The transverse-field Ising model on a 9-site fragment of the triangular lattice, at Γ = 4

With Pauli matrices on 9 sites, H = C − Γ Σ Xᵢ and C = Σ J ZᵢZⱼ over 12 bonds:
J = 1 on 1–2, 1–3, 2–3, 3–5, 3–6, 4–5, 4–8, 5–6, 5–8, 6–7, 6–9, 7–9
Bound the lowest energy E₀.

Bounds are rounded outwards (lower ones down, upper ones up), and the values g(b) are rounded down before they are summed. Errors come from the printed bounds.

C is least, −4, in 162 configurations, such as {1,4,6} down, which frustrates 2–3, 3–5, 5–8, 7–9. So −4 − 9×4 = −40 ≤ E₀ ≤ −36, the energy with every X = 1. Give each site half of its bonds' energy, of size at most ½Σ|J|. Xᵢ anticommutes with that, so E₀ ≥ −6×√(4² + 1²) − 3×√(4² + 2²) ≥ −38.156. That ignores frustration. Sharing out only 0.95C, and bounding the rest by C's minimum, E₀ ≥ −0.05×4 − 6×√(4² + 0.95²) − 3×√(4² + 1.9²) ≥ −38.153.

No off-diagonal element is positive, so E₀ ≥ min Hψ/ψ over configurations, for any ψ > 0 (Barta). Take ψ = r^(C/2) with r = 0.894. If flipping site i raises C by 2bᵢ, then Hψ/ψ = Σ g(bᵢ) with g(b) = −b/2 − 4×0.894ᵇ, which is at least −4.556 at b = 4, −4.197 at 2, −4 at 0, −4.005 at −2, −4.262 at −4. The worst configuration at each value of C:
C | configurations | down spins of the worst | Hψ/ψ
−4 | 162 | {1,4,6} | g(4) + 2g(2) + 6g(0) ≥ −36.95
0 | 216 | {3,4} | g(4) + g(2) + 4g(0) + 3g(−2) ≥ −36.768
4 | 108 | {1,4} | 2g(2) + 2g(0) + 4g(−2) + g(−4) ≥ −36.676
8 | 24 | {1} | g(2) + g(0) + 5g(−2) + 2g(−4) ≥ −36.746
12 | 2 | {} | 6g(−2) + 3g(−4) ≥ −36.816
So Barta's bound is E₀ ≥ −36.95.

The eigenvector certifies −36.66393 ≤ E₀ ≤ −36.66392. It has mean X ≈ 0.98, and weight ≈ 0.47 on the 162 minima of C. Optimized Barta and Rayleigh bounds, with sizes counted after symmetry, and errors from that upper end relative to the 0.66392 that it gains below −36:
  log ψ ∝ C (1 parameter): −36.930 (40%) and −36.6623 (0.24%)
  a weight per bond (3 parameters): −36.914 (38%) and −36.6623 (0.24%)
  + ZᵢZⱼ at distance 2 (4 parameters): −36.694 (4.5%) and −36.66390 (<0.01%)
  + all ZᵢZⱼ (5 parameters): −36.688 (3.6%) and −36.66391 (<0.01%)
  + any function of each bᵢ (7 parameters): −36.6662 (0.34%) and −36.66392 (<0.01%)
Minimizing ⟨H⟩ subject only to ⟨O†O⟩ ≥ 0 needs no enumeration. It gives −36.6723 (1.3%; 17 moments) with O spanned by 1 and single Paulis, −36.6723 (1.3%; 32 moments) with bond ZZ too and −36.66394 (<0.01%; 135 moments, 0.2 s) with all bond strings.

The two simple lower bounds at other fields, each retuned, with wC shared out among the sites and the rest bounded by C's minimum:
Γ | w | anticommutation ≥ | r | Barta ≥ | E₀ ≤
0.25 | 0.05 | −6.14 | 0.51 | −5.65 | −5.47
1 | 0.25 | −12.54 | 0.715 | −11.29 | −10.89
3 | 0.7 | −29.62 | 0.865 | −28.17 | −27.85
10 | 1 | −90.90 | 0.9531 | −90.42 | −90.28